Where Temple's bound loses for ¹Ag, ³B₂u and ¹B₂u in He₄H₂⁸⁺ (2 × 3 ladder, R = 1.25 bohr)

Two electrons move in the continuum around fixed nuclei: He(1), H(1) and He(2) are one row of a square grid of spacing R, and He(3), H(2) and He(4) lie beside them in that order, where R = 1.25. In atomic units Ĥ = h₁ + h₂ + 1/r₁₂, with h = −∇²/2 − 2/r_He(1) − 1/r_H(1) − 2/r_He(2) − 2/r_He(3) − 1/r_H(2) − 2/r_He(4). Energies omit the nuclear repulsion, 1/1.25 + 4·2/1.25 + 2·4/1.25 + 4·2/1.7678 + 2·4/2.5 + 2·4/2.7951 ≈ 24.188. The point group is D2h, with He(1) at (−0.63, −1.25, 0) and H(1) at (−0.63, 0, 0) and the others placed by symmetry. In each of the sectors ¹Ag (totally symmetric), ³B₂u (transforming like y) and ¹B₂u, the levels are E₀ ≤ E₁ ≤ …, with each multiplet counted once. How is a trial function's residual spread over kinetic energy, and what does weighting it gain?

Bounds are rounded outwards (lower ones and ρ down, upper ones up), and gaps and percentages come from the printed numbers. Gaps, w and w·m are rounded up, and shares of ‖r‖² down.

Certified lower bounds on the levels of h include −7.344 (1ag), −6.882 (1b₂u), −5.958 (1b₃u), −5.548 (1b₁g) and −5.492 (2ag). Their sums bound the levels of Ĥ, as the repulsion is positive. Bazley's projection, 1/r₁₂ ≥ (Q r₁₂ Q)⁻¹ with Q spanned by the pairs of 32 orbitals, restores part of it:

sector | some low configurations without repulsion | Bazley's E₀ ≥ | Bazley's E₁ ≥
¹Ag | (1ag)² −14.688, (1b₂u)² −13.764, 1ag 2ag −12.836 | −13.974 | −13.012
³B₂u | 1ag 1b₂u −14.226, 1b₂u 2ag −12.374, 1b₃u 1b₁g −11.506 | −13.738 | −11.799
¹B₂u | 1ag 1b₂u −14.226, 1b₂u 2ag −12.374, 1b₃u 1b₁g −11.506 | −13.280 | −11.605

For a normalized ψ of K symmetrized correlated Gaussians, λ = ⟨Ĥ⟩ is an upper bound and r = (Ĥ − λ)ψ is the residual. If λ < ρ ≤ E₁, then (Ĥ − E₀)(Ĥ − ρ) ≥ 0, which gives Temple's E₀ ≥ λ − ‖r‖²/(ρ − λ). Even with half its kinetic energy, h is certified to stay above −10.7. So with T the electrons' kinetic energy and any s > 0, Ĥ + c ≥ (T + s)/2 for c = 21.4 + s/2. Dividing the product by Ĥ + c discounts the residual's short wavelengths, and gives the weighted bound E₀ ≥ λ − μ(ρ + c)/(ρ − λ) for a certified μ ≥ 2⟨r|(T + s)⁻¹|r⟩. Both norms are rounded up far enough to cover the rounding of λ.

Both norms come from m(t) = ⟨r|exp(−tT)|r⟩, in which kinetic energies above about 1/t are damped: ‖r‖² = m(0), and μ must be at least 2∫exp(−st)m(t)dt over t > 0. That integrand is convex, so trapezoids overestimate it, and any μ ≥ Σ w·m will do. The weight w is exp(−st) times the lengths of the intervals beside t, with 2/s for the unbounded one. Each sector's first table has m for several bases, and that sum for the largest, all rounded up. Its second compares some smaller bases' gaps with their error, estimated by the height δ of their λ above the best one.

¹Ag has ρ = −13.012, s = 5 and c = 23.9:

t | m, K = 8 | m, K = 32 | m, K = 128 | w | w·m
0 | 4.49 | 1.42 | 0.267 | 2.00×10⁻⁵ | 5.34×10⁻⁶
2×10⁻⁵ | not computed | not computed | 0.0364 | 0.000100 | 3.64×10⁻⁶
0.0001 | not computed | not computed | 0.0141 | 0.000480 | 6.77×10⁻⁶
0.0005 | not computed | 0.212 | 0.00481 | 0.00190 | 9.14×10⁻⁶
0.002 | 1.24 | 0.0942 | 0.00167 | 0.00941 | 1.58×10⁻⁵
0.01 | 0.445 | 0.0318 | 0.000476 | 0.0457 | 2.18×10⁻⁵
0.05 | 0.119 | 0.00750 | 9.04×10⁻⁵ | 0.148 | 1.34×10⁻⁵
0.2 | 0.0213 | 0.00101 | 9.19×10⁻⁶ | 0.203 | 1.87×10⁻⁶

The sum is at most 7.78×10⁻⁵. With μ = 7.78×10⁻⁵ and λ = −13.950453 the gap is 7.78×10⁻⁵·10.888/0.938453 ≤ 0.000903, against Temple's 0.267/0.938453 ≤ 0.285. So E₀ ∈ [−13.951356, −13.950453].

K | λ | δ | ‖r‖² | μ | Temple gap/δ | weighted gap/δ
1 | −13.510 | 0.440 | 7.75 | 0.560 | 35 | 28
2 | −13.746 | 0.204 | 7.56 | 0.277 | 50 | 20
4 | −13.865 | 0.0855 | 5.97 | 0.146 | 82 | 22
8 | −13.917 | 0.0335 | 4.49 | 0.0633 | 148 | 23
32 | −13.9484 | 0.00205 | 1.42 | 0.00478 | 740 | 27

³B₂u has ρ = −11.799, s = 5 and c = 23.9:

t | m, K = 8 | m, K = 32 | m, K = 128 | w | w·m
0 | 3.32 | 1.02 | 0.258 | 2.00×10⁻⁵ | 5.16×10⁻⁶
2×10⁻⁵ | not computed | not computed | 0.0193 | 0.000100 | 1.93×10⁻⁶
0.0001 | not computed | 0.223 | 0.00630 | 0.000480 | 3.03×10⁻⁶
0.0005 | 1.10 | 0.112 | 0.00188 | 0.00190 | 3.58×10⁻⁶
0.002 | 0.612 | 0.0447 | 0.000712 | 0.00941 | 6.70×10⁻⁶
0.01 | 0.302 | 0.0129 | 0.000211 | 0.0457 | 9.65×10⁻⁶
0.05 | 0.0715 | 0.00283 | 3.92×10⁻⁵ | 0.148 | 5.81×10⁻⁶
0.2 | 0.0106 | 0.000393 | 3.53×10⁻⁶ | 0.203 | 7.17×10⁻⁷

The sum is at most 3.66×10⁻⁵. With μ = 3.66×10⁻⁵ and λ = −13.730011 the gap is 3.66×10⁻⁵·12.101/1.931011 ≤ 0.000230, against Temple's 0.258/1.931011 ≤ 0.134. So E₀ ∈ [−13.730241, −13.730011].

K | λ | δ | ‖r‖² | μ | Temple gap/δ | weighted gap/δ
1 | −13.384 | 0.346 | 9.94 | 0.515 | 18 | 11
2 | −13.593 | 0.137 | 7.92 | 0.200 | 32 | 9.8
4 | −13.666 | 0.0640 | 5.78 | 0.0959 | 48 | 9.7
8 | −13.710 | 0.0200 | 3.32 | 0.0361 | 87 | 11
16 | −13.7257 | 0.00431 | 2.02 | 0.00906 | 243 | 13

¹B₂u has ρ = −11.605, s = 5 and c = 23.9:

t | m, K = 8 | m, K = 32 | m, K = 128 | w | w·m
0 | 3.71 | 1.32 | 0.239 | 2.00×10⁻⁵ | 4.78×10⁻⁶
2×10⁻⁵ | not computed | not computed | 0.0279 | 0.000100 | 2.79×10⁻⁶
0.0001 | not computed | 0.387 | 0.0101 | 0.000480 | 4.85×10⁻⁶
0.0005 | not computed | 0.170 | 0.00328 | 0.00190 | 6.24×10⁻⁶
0.002 | 0.837 | 0.0767 | 0.00128 | 0.00941 | 1.21×10⁻⁵
0.01 | 0.421 | 0.0236 | 0.000390 | 0.0457 | 1.79×10⁻⁵
0.05 | 0.118 | 0.00502 | 7.60×10⁻⁵ | 0.148 | 1.13×10⁻⁵
0.2 | 0.0184 | 0.000691 | 8.15×10⁻⁶ | 0.203 | 1.66×10⁻⁶

The sum is at most 6.17×10⁻⁵. With μ = 6.17×10⁻⁵ and λ = −13.210946 the gap is 6.17×10⁻⁵·12.295/1.605946 ≤ 0.000473, against Temple's 0.239/1.605946 ≤ 0.149. So E₀ ∈ [−13.211419, −13.210946].

K | λ | δ | ‖r‖² | μ | Temple gap/δ | weighted gap/δ
1 | −12.834 | 0.377 | 9.12 | 0.532 | 20 | 14
2 | −13.050 | 0.161 | 7.61 | 0.229 | 33 | 12
4 | −13.139 | 0.0719 | 5.56 | 0.113 | 50 | 13
8 | −13.177 | 0.0339 | 3.71 | 0.0561 | 70 | 13
32 | −13.2094 | 0.00155 | 1.32 | 0.00333 | 531 | 16

At most 2.72 m(t) of ‖r‖² can lie at kinetic energies T < 1/t, so the rest lies higher. That share is shown for the largest basis, using a lower bound on its ‖r‖². The table also gives the factors by which the error and the two norms fall as K grows, and the enclosure's width relative to the ionization energy (the ion's ground energy, from a separate trial function, less this level's upper bound: −7.342 + 13.950 = 6.608 for ¹Ag, −7.342 + 13.730 = 6.388 for ³B₂u, −7.342 + 13.210 = 5.868 for ¹B₂u).

sector | share of ‖r‖² | K | δ falls by | μ by | ‖r‖² by | width | seconds for the largest basis
¹Ag | 1 − 2.72·0.0141/0.266 ≥ 85% at T > 10000 | 4 → 32 | 42 | 31 | 4.2 | 0.014% | 53
³B₂u | 1 − 2.72·0.0193/0.257 ≥ 79% at T > 50000 | 4 → 16 | 15 | 11 | 2.9 | 0.0036% | 59
¹B₂u | 1 − 2.72·0.0101/0.238 ≥ 88% at T > 10000 | 4 → 32 | 46 | 34 | 4.2 | 0.0081% | 64